Tangent bounds for a 3D quantum dot with 14 electrons (10 up, 4 down) at coupling 2

In the 3D continuum and in oscillator units, 14 electrons (10 up, 4 down) have H = Σ (pᵢ² + rᵢ²)/2 + Σ 2/rᵢⱼ, with 91 pairs. Bound the lowest energy E.

Final and intermediate bounds are rounded outwards (lower ones down, upper ones up), with their coefficients rounded in the safe direction. Gaps come from the printed bounds.

1. No repulsion. The shells hold 1, 3, 6 up and 1, 3 down, with 18 quanta in all, so E ≥ 18 + 21 = 39.

2. One tangent. 1/r is convex in r², so 1/r ≥ 3/(2d) − r²/(2d³) for any d > 0, which leaves a solvable oscillator. The sum of rᵢⱼ² is the particle number times the sum of squared distances from the centre of mass, so only the relative modes soften, to a frequency Ω. Here Ω² = 1 − 28/d³ and the constant is 273/d. Filling shells, the relative modes give at least (75/2)Ω. At and near the optimized d:
d = 3.36: Ω = √(1 − 28/3.36³) ≥ 0.5117 and E ≥ 3/2 + (75/2)·0.5117 + 273/3.36 ≥ 101.93
d = 4.2: Ω = √(1 − 28/4.2³) ≥ 0.7887 and E ≥ 3/2 + (75/2)·0.7887 + 273/4.2 ≥ 96.07

3. A tangent for each kind of pair. Take d = 3.27 for the 40 ↑↓ pairs, 3.45 for the 45 ↑↑ pairs and 3.3 for the six ↓↓ pairs.
The ↑ and ↓ clouds oscillate against each other at √(1 − 28/3.27³) ≥ 0.4463.
Within ↑ there are at least 57/2 quanta with zero-point motion, at √(1 − 20/3.45³ − 8/3.27³) ≥ 0.5330.
Within ↓ there are at least 15/2 quanta with zero-point motion, at √(1 − 8/3.3³ − 20/3.27³) ≥ 0.4532.
E ≥ 3/2 + (3/2)·0.4463 + (57/2)·0.5330 + (15/2)·0.4532 + 120/3.27 + 135/3.45 + 18/3.3 ≥ 102.04.

4. Onsager's smearing. Smear each electron over a ball of radius 0.41R, which can only lower the repulsion, and add an opposite ball of charge 14 and radius R at their centre of mass. The field's energy is positive, a ball's own is 0.6Q²/radius, and the big one's potential at a distance s is at least 14(3R² − s²)/(2R³). So Σ 1/rᵢⱼ ≥ C/R − Σ rᵢⱼ²/(2R³), with C = 1.5·14² − 0.3·14²·0.41² − 0.6·14² − 0.6·14/0.41 ≥ 146.0, where step 2 had 136.5.
R = 3.3: Ω = √(1 − 28/3.3³) ≥ 0.4699 and E ≥ 3/2 + (75/2)·0.4699 + 292/3.3 ≥ 107.60

5. A determinant. Fill the unit oscillator's orbitals, labelled by Cartesian quanta: (0,0,0) (1,0,0) (0,1,0) (0,0,1) (2,0,0) (1,1,0) (1,0,1) (0,2,0) (0,1,1) (0,0,2) for spin up; (0,0,0) (1,0,0) (0,1,0) (0,0,1) for spin down. The pair distribution follows from the form factors ⟨a|e^(ik·r)|b⟩, quoted without e^(−x/2), where x = k²/2. Each mode contributes the Laguerre polynomial Lₙ(y) on the diagonal, and the squared modulus (m!/n!)y^(n−m)[Lₘ^(n−m)(y)]² between m < n quanta, with y half the square of that component of k.
Averaged over directions, the square of the diagonal form factors' sum is 196 − 168x + 50x² − 6x³ + x⁴/4.
Exchange removes the sum of all squared moduli, 10 + 5x² − x³ + x⁴/4 (spin up) and 4 + x² (spin down).
Halving the rest, Σ⟨e^(ik·rᵢⱼ)⟩ = (91 − 84x + 22x² − 5x³/2)e^(−x). By Fourier transformation, xʲe^(−x) adds to ⟨rˢ⟩ the Gaussian's value times (−s/2)(1 − s/2)…(j − 1 − s/2).
In Σ⟨1/rᵢⱼ⟩ the powers of x count as 1, 1/2, 3/4, 15/8 times √(2/π), which gives (91 − 42 + 33/2 − 75/16)·√(2/π) ≤ 48.522.
No particle can lose a quantum, so the centre of mass is in its ground state, and the relative motion has the oscillator energy 18 + 39/2 = 75/2, half of it kinetic.

6. The upper bound. Stretching only the relative coordinates by t gives ⟨H⟩ ≤ 3/2 + 75/(4t²) + 75t²/4 + 97.044/t. At t = 1.48, E ≤ 116.71.

Result: 107.60 ≤ E ≤ 116.71. Relative to the trial energy's rise above step 1, 77.71, the gaps are 19.0% (one tangent), 18.9% (tangents by spin) and 11.7% (Onsager). The trial state's pairs have an rms distance of 1.48·√(14·(75/2)/91) ≈ 3.55 and a mean 1/r of 0.360, where step 2's tangent at d = 3.36 credits them with 0.280.

The smearing and the same determinant at other couplings, with gaps relative to the upper bound's rise above 39:
Coupling 0.4: 54.920 ≤ 3/2 + (75/2)·√(1 − 5.6/2.57³) + 58.4/2.57 ≤ E ≤ 3/2 + (75/4)(1.12² + 1/1.12²) + 19.4088/1.12 ≤ 57.297, a gap of 13.0%
Coupling 1.2: 82.94 ≤ 3/2 + (75/2)·√(1 − 16.8/3³) + 175.2/3 ≤ E ≤ 3/2 + (75/4)(1.32² + 1/1.32²) + 58.2264/1.32 ≤ 89.05, a gap of 12.2%
Coupling 3: 135.37 ≤ 3/2 + (75/2)·√(1 − 42/3.7³) + 438/3.7 ≤ E ≤ 3/2 + (75/4)(1.65² + 1/1.65²) + 145.566/1.65 ≤ 147.66, a gap of 11.3%
Coupling 5: 184.39 ≤ 3/2 + (75/2)·√(1 − 70/4.25³) + 730/4.25 ≤ E ≤ 3/2 + (75/4)(1.9² + 1/1.9²) + 242.61/1.9 ≤ 202.08, a gap of 10.8%
Coupling 10: 286.37 ≤ 3/2 + (75/2)·√(1 − 140/5.26³) + 1460/5.26 ≤ E ≤ 3/2 + (75/4)(2.4² + 1/2.4²) + 485.22/2.4 ≤ 314.94, a gap of 10.4%